Confining the equilibrium size of ¹Ag in two electrons on four charges 3/4 (R × 5R/4 rectangle)

Two electrons move in the continuum around fixed point charges: X(1), X(2), X(3) and X(4) go round a rectangle, whose side X(1)–X(2) is R and whose side X(2)–X(3) is 5R/4. In atomic units Ĥ = h₁ + h₂ + 1/r₁₂ + C/R, with h = −∇²/2 − (3/4)/r_X(1) − (3/4)/r_X(2) − (3/4)/r_X(3) − (3/4)/r_X(4). Here C/R is the centres' exact repulsion, so C is 2·(9/16)/1 + 2·(9/16)/1.25 + 2·(9/16)/1.601 ≈ 2.728. The point group is D2h, with X(1) at (−0.63, −0.50, 0)R, X(2) at (−0.63, 0.50, 0)R, X(3) at (0.63, 0.50, 0)R and X(4) at (0.63, −0.50, 0)R. E(R) is the lowest level in ¹Ag (totally symmetric). Where is its minimum, with the shape held fixed?

Bounds are rounded outwards (lower ones down, upper ones up), C is rounded down in the bound for small R, and each chord's constant term comes from its rounded slope. Gaps and percentages come from the printed numbers, and the gaps are rounded up.

At each size, h is replaced by certified lower bounds on its levels, and 1/r₁₂ by the smaller (Q r₁₂ Q)⁻¹ on a set Q of orbital pairs. That is Bazley's lower bound on E, and it also gives a ρ below the next level. A normalized ψ of K correlated Gaussians gives the upper bound λ, with residual r = (Ĥ − λ)ψ. For a shift c that makes Ĥ + c positive, (Ĥ − E)(Ĥ − ρ)/(Ĥ + c) ≥ 0. This weighted form of Temple's inequality puts E within the gap μ(ρ + c)/(ρ − λ) of λ, for a certified μ ≥ ⟨r|(Ĥ + c)⁻¹|r⟩, rounded up far enough to cover the rounding of λ. An uncertified scan with a small basis locates the well and guides the choice of sizes. At R = 1.67, where ρ = −0.275 and c = 2.687:

K | λ | weighted gap
8 | −0.8917 | 0.00503·2.412/0.6167 ≤ 0.0197
16 | −0.89375 | 0.000902·2.412/0.61875 ≤ 0.00352
32 | −0.894055 | 0.000135·2.412/0.619055 ≤ 0.000526
64 | −0.8941000 | 1.47×10⁻⁵·2.412/0.6191000 ≤ 0.0000573
128 | −0.89410474 | 1.76×10⁻⁶·2.412/0.61910474 ≤ 0.00000686
256 | −0.894105292 | 2.18×10⁻⁷·2.412/0.619105292 ≤ 0.000000850

The well's lowest upper bound is U = −0.894105292, at R = 1.67. Other sizes, each with its own c, can do with fewer Gaussians where they lie well above that:

R | Bazley | ρ | K | λ | weighted gap | best lower bound L | seconds
0.8 | −0.5217 | 0.608 | 8 | −0.4824 | 0.00313·4.599/1.0904 ≤ 0.0133 | −0.4957 | 4.8
1.4 | −0.8983 | −0.167 | 32 | −0.878564 | 0.000128·2.785/0.711564 ≤ 0.000501 | −0.879065 | 7.5
1.6 | −0.9092 | −0.258 | 64 | −0.8933357 | 1.52×10⁻⁵·2.478/0.6353357 ≤ 0.0000593 | −0.8933950 | 12
1.652 | −0.9093 | −0.268 | 256 | −0.894072876 | 2.21×10⁻⁷·2.421/0.626072876 ≤ 0.000000855 | −0.894073731 | 140
1.662 | −0.9089 | −0.271 | 256 | −0.894104005 | 2.37×10⁻⁷·2.408/0.623104005 ≤ 0.000000916 | −0.894104921 | 130
1.67 | −0.9091 | −0.275 | 256 | −0.894105292 | 2.18×10⁻⁷·2.412/0.619105292 ≤ 0.000000850 | −0.894106142 | 130
1.6715 | −0.9089 | −0.276 | 256 | −0.894103239 | 2.25×10⁻⁷·2.393/0.618103239 ≤ 0.000000872 | −0.894104111 | 140
1.685 | −0.9087 | −0.280 | 128 | −0.89405255 | 1.48×10⁻⁶·2.382/0.61405255 ≤ 0.00000575 | −0.89405830 | 35
1.75 | −0.9068 | −0.302 | 64 | −0.8930687 | 1.50×10⁻⁵·2.32/0.5910687 ≤ 0.0000589 | −0.8931276 | 14
2.05 | −0.8871 | −0.357 | 32 | −0.877621 | 0.000166·1.863/0.520621 ≤ 0.000595 | −0.878216 | 8.1
3.5 | −0.7591 | −0.543 | 8 | −0.7536 | 0.00672·1.428/0.2106 ≤ 0.0456 | −0.7591 | 5.8
7.5 | −0.6127 | −0.575 | 8 | −0.6096 | 0.00323·1.632/0.0346 ≤ 0.1524 | −0.6127 | 5.9
16 | −0.5807 | −0.571 | 8 | −0.58027 | 0.000377·1.829/0.00927 ≤ 0.07439 | −0.5807 | 5.4

Scaling lengths by R turns R²Ĥ into a kinetic energy plus R times a fixed potential, so R²E is concave and lies above its chords. Between sizes a and b, R²(E − U) is therefore at least its own chord less |U|(R − a)(b − R). Give each size with L > U the reach w = R√((L − U)/|U|), rounded down. By Cauchy–Schwarz, E stays above U between two sizes whose reaches add up to more than the step between them:

R | L − U | w | w + next w, against the step
0.8 | 0.398405292 | 0.534 | 0.715 > 0.6
1.4 | 0.015040292 | 0.181 | 0.226 > 0.2
1.6 | 0.000710292 | 0.045 | 0.05481 > 0.052
1.652 | 0.000031561 | 0.00981 | 0.01088 > 0.01
1.662 | 0.000000371 | 0.00107 | —
1.67 | −0.000000850 | no reach | —
1.6715 | 0.000001181 | 0.00192 | 0.01412 > 0.0135
1.685 | 0.000046992 | 0.0122 | 0.07 > 0.065
1.75 | 0.000977692 | 0.0578 | 0.3308 > 0.3
2.05 | 0.015889292 | 0.273 | 1.633 > 1.45
3.5 | 0.135005292 | 1.36 | 5.56 > 4
7.5 | 0.281405292 | 4.2 | 13.67 > 8.5
16 | 0.313405292 | 9.47 | —

For small R, uniting the centres and dropping the electrons' repulsion (1s², charge 3) gives E ≥ −9 + 2.7277/R, which is at least 0.09 up to R = 0.3. Its reach there is 0.314, and 0.848 > 0.5 joins it to R = 0.8. For large R, the lowest level of h is above −0.3952 at R = 16 and never falls on stretching (Lieb and Simon), so from there on E ≥ −0.7904 > U. Over all R, then, E is lowest between R = 1.662 and 1.6715 (±0.28%). The chords there, rounded down to R²E ≥ 2.482331413 − 2.979583253R and 2.489494817 − 2.983872717R, keep E above −0.89411071 and −0.89410615, so that minimum is in [−0.89411071, −0.894105292]. The minimum is between 0.331605292 and 0.33161071 below separated centres with one 1s electron on a charge 3/4 and one 1s electron on another charge 3/4 (−9/32 − 9/32 = −0.5625), a depth known to ±0.00082%. Other ways of breaking up, or of changing shape, may lie lower. Bazley's bounds alone first exceed U at R = 0.8 and 2.05, going outwards.